Three lower bounds compared for a cosh-type well in three-dimensional hyperbolic space

(a) A particle in three-dimensional hyperbolic space of curvature −1 has H = −∇² + V with V = 4 cosh²r − 20 sech²r (ħ²/2m = 1), where r is the distance from a fixed point. E₀ is its lowest energy. Bound E₀ by a solvable potential, by a factorization and by Temple's inequality.
(b) As in (a), with V = 9 cosh²r − 20 sech²r.

Bounds are rounded outwards (lower ones down, upper ones up), and energy variances are rounded up. Gaps, percentages and ratios of misses come from the rounded numbers as printed.

(a) The ground state has no node, so work among radial states. Here ∇²ψ = ψ″ + 2ψ′ coth r, with weight sinh²r. Put y = sech²r ∈ (0, 1], so that y′ = −2y tanh r, tanh²r = 1 − y and V = 4/y − 20y.

The Pöschl–Teller potential V₀ = −238y/9 has levels eₙ = 1 − (11/3 − 2n)² for n < 11/6, and a continuum from 1. Since
  y(V − V₀ − 203/20) = 4 − 203y/20 + 58y²/9 = (58/9)(y − 63/80)² + 11/3200 ≥ 0
min–max gives E₀ ≥ −112/9 + 203/20 = −413/180.

For real W(r), integrating ‖ψ′ + Wψ‖² by parts gives H = A†A + U, with A = d/dr + W and U = V + div W − W², where div W = W′ + 2W coth r. As A†A ≥ 0, E₀ ≥ inf U, and a number lies under U if the difference can be written with no negative term. With W = (a + by + ky²) tanh r, U = 4/y + 2a − a² + (a² − 2ab + a − 20)y + (2ab − 2ak − b² + 3b − 2k)y² + (2ak + b² − 2bk + 5k)y³ + (2bk − k²)y⁴ + k²y⁵, and inf U is largest near a = 6.41, b = −2.97 and k = 1.32. For W = (51/8 − 23y/8 + 5y²/4) tanh r,
  div W = 51/4 + 51y/8 − 89y²/8 + 25y³/4 and W² = 2601/64 − 4947y/64 + 3895y²/64 − 2009y³/64 + 35y⁴/4 − 25y⁵/16
  U = 4/y − 1785/64 + 4075y/64 − 4607y²/64 + 2409y³/64 − 35y⁴/4 + 25y⁵/16
  y(U + 237/128) = 4 − 3333y/128 + 4075y²/64 − 4607y³/64 + 2409y⁴/64 − 35y⁵/4 + 25y⁶/16 = (y − 1/2)²[(y − 4/5)²[(25/16)(y − 3/2)² + 315/2624] + (735/41)(y − 489/560)²] + (9/256)(y − 1/6)² ≥ 0
so E₀ ≥ −237/128 > −1.852.

Let E₁ be the next level in this sector. The Pöschl–Teller potential V₀ = −42y has levels eₙ = 1 − (5 − 2n)² for n < 5/2, and a continuum from 1. Since
  y(V − V₀ − 56/3) = 4 − 56y/3 + 22y² = 22(y − 14/33)² + 4/99 ≥ 0
min–max gives E₁ ≥ −8 + 56/3 = 32/3. If E₁ ≥ ρ, then (H − E₀)(H − ρ) ≥ 0, so a state of mean energy η < ρ and variance σ² gives Temple's bounds η − σ²/(ρ − η) ≤ E₀ ≤ η.

For ψ = (1 − y/2)φ with φ = sech⁶r, (H + 2)ψ = (4/y − 24 + 45y − 26y²)φ. Averaging over the normalized φ², ⟨yⁿ⁺¹⟩/⟨yⁿ⟩ = 2(n + 5)/(2n + 13), so ⟨1/y²⟩ = 33/16, ⟨1/y⟩ = 11/8, ⟨y⟩ = 10/13, ⟨y²⟩ = 8/13, ⟨y³⟩ = 112/221 and ⟨y⁴⟩ = 1792/4199. Then
  ‖ψ‖² = ⟨1 − y + y²/4⟩ = 1 − 10/13 + 2/13 = 5/13
  (ψ, (H + 2)ψ) = ⟨4/y − 26 + 57y − 97y²/2 + 13y³⟩ = 11/2 − 26 + 570/13 − 388/13 + 112/17 = 3/34
  ‖(H + 2)ψ‖² = ⟨16/y² − 192/y + 936 − 2368y + 3273y² − 2340y³ + 676y⁴⟩ = 33 − 264 + 936 − 23680/13 + 26184/13 − 20160/17 + 93184/323 = 959/4199
so η = −2 + (3/34)/(5/13) = −301/170 and σ² = (959/4199)/(5/13) − (39/170)² < 0.542. Thus E₀ ≥ −301/170 − 0.542/(32/3 + 301/170) > −1.815.

So −1.815 ≤ E₀ ≤ −1.770, a gap of 0.32% of the zero-point energy (14.2). Numerically (uncertified) E₀ ≈ −1.7838. On the same scale the lower bounds −2.295, −1.852 and −1.815 miss it by 3.6%, 0.48% and 0.22%, and the upper by 0.097%. Here Temple's inequality comes 0.0682/0.0312 ≈ 2.2 times closer than the factorization.

(b) Put y = sech²r ∈ (0, 1], so that y′ = −2y tanh r, tanh²r = 1 − y and V = 9/y − 20y.

The Pöschl–Teller potential V₀ = −143y/4 has levels eₙ = 1 − (9/2 − 2n)² for n < 9/4, and a continuum from 1. Since
  y(V − V₀ − 119/5) = 9 − 119y/5 + 63y²/4 = (63/4)(y − 34/45)² + 2/225 ≥ 0
min–max gives E₀ ≥ −77/4 + 119/5 = 91/20.

With W = (a + by) tanh r, U = 9/y + 2a − a² + (a² − 2ab + a − 20)y + (2ab − b² + 3b)y² + b²y³, and inf U is largest near a = 6.76 and b = −1.42. For W = (7 − 5y/3) tanh r,
  div W = 14 + 7y − 5y² and W² = 49 − 217y/3 + 235y²/9 − 25y³/9
  U = 9/y − 35 + 178y/3 − 280y²/9 + 25y³/9
  y(U − 5) = 9 − 40y + 178y²/3 − 280y³/9 + 25y⁴/9 = (1 − y)(y − 3/5)²(25 − 25y/9) ≥ 0
so E₀ ≥ 5.

The Pöschl–Teller potential V₀ = −56y has levels eₙ = 1 − (6 − 2n)² for n < 3, and a continuum from 1. Since
  y(V − V₀ − 36) = 9 − 36y + 36y² = 36(y − 1/2)² ≥ 0
min–max gives E₁ ≥ −15 + 36 = 21.

For ψ = (1 − y/2)φ with φ = sech⁷r, (H − 5)ψ = (9/y − 89/2 + 70y − 35y²)φ. Averaging over the normalized φ², ⟨yⁿ⁺¹⟩/⟨yⁿ⟩ = 2(n + 6)/(2n + 15), so ⟨1/y²⟩ = 143/80, ⟨1/y⟩ = 13/10, ⟨y⟩ = 4/5, ⟨y²⟩ = 56/85, ⟨y³⟩ = 896/1615 and ⟨y⁴⟩ = 768/1615. Then
  ‖ψ‖² = ⟨1 − y + y²/4⟩ = 1 − 4/5 + 14/85 = 31/85
  (ψ, (H − 5)ψ) = ⟨9/y − 49 + 369y/4 − 70y² + 35y³/2⟩ = 117/10 − 49 + 369/5 − 784/17 + 3136/323 = 59/646
  ‖(H − 5)ψ‖² = ⟨81/y² − 801/y + 12961/4 − 6860y + 8015y² − 4900y³ + 1225y⁴⟩ = 11583/80 − 10413/10 + 12961/4 − 5488 + 89768/17 − 878080/323 + 188160/323 = 6017/25840
so η = 5 + (59/646)/(31/85) = 6185/1178 and σ² = (6017/25840)/(31/85) − (295/1178)² < 0.576. Thus E₀ ≥ 6185/1178 − 0.576/(21 − 6185/1178) > 5.213.

So 5.213 ≤ E₀ ≤ 5.251, a gap of 0.23% of the zero-point energy (16.2). Numerically (uncertified) E₀ ≈ 5.2395. On the same scale the lower bounds 4.550, 5.000 and 5.213 miss it by 4.3%, 1.5% and 0.16%, and the upper by 0.071%. Here Temple's inequality comes 0.2395/0.0265 ≈ 9.0 times closer than the factorization.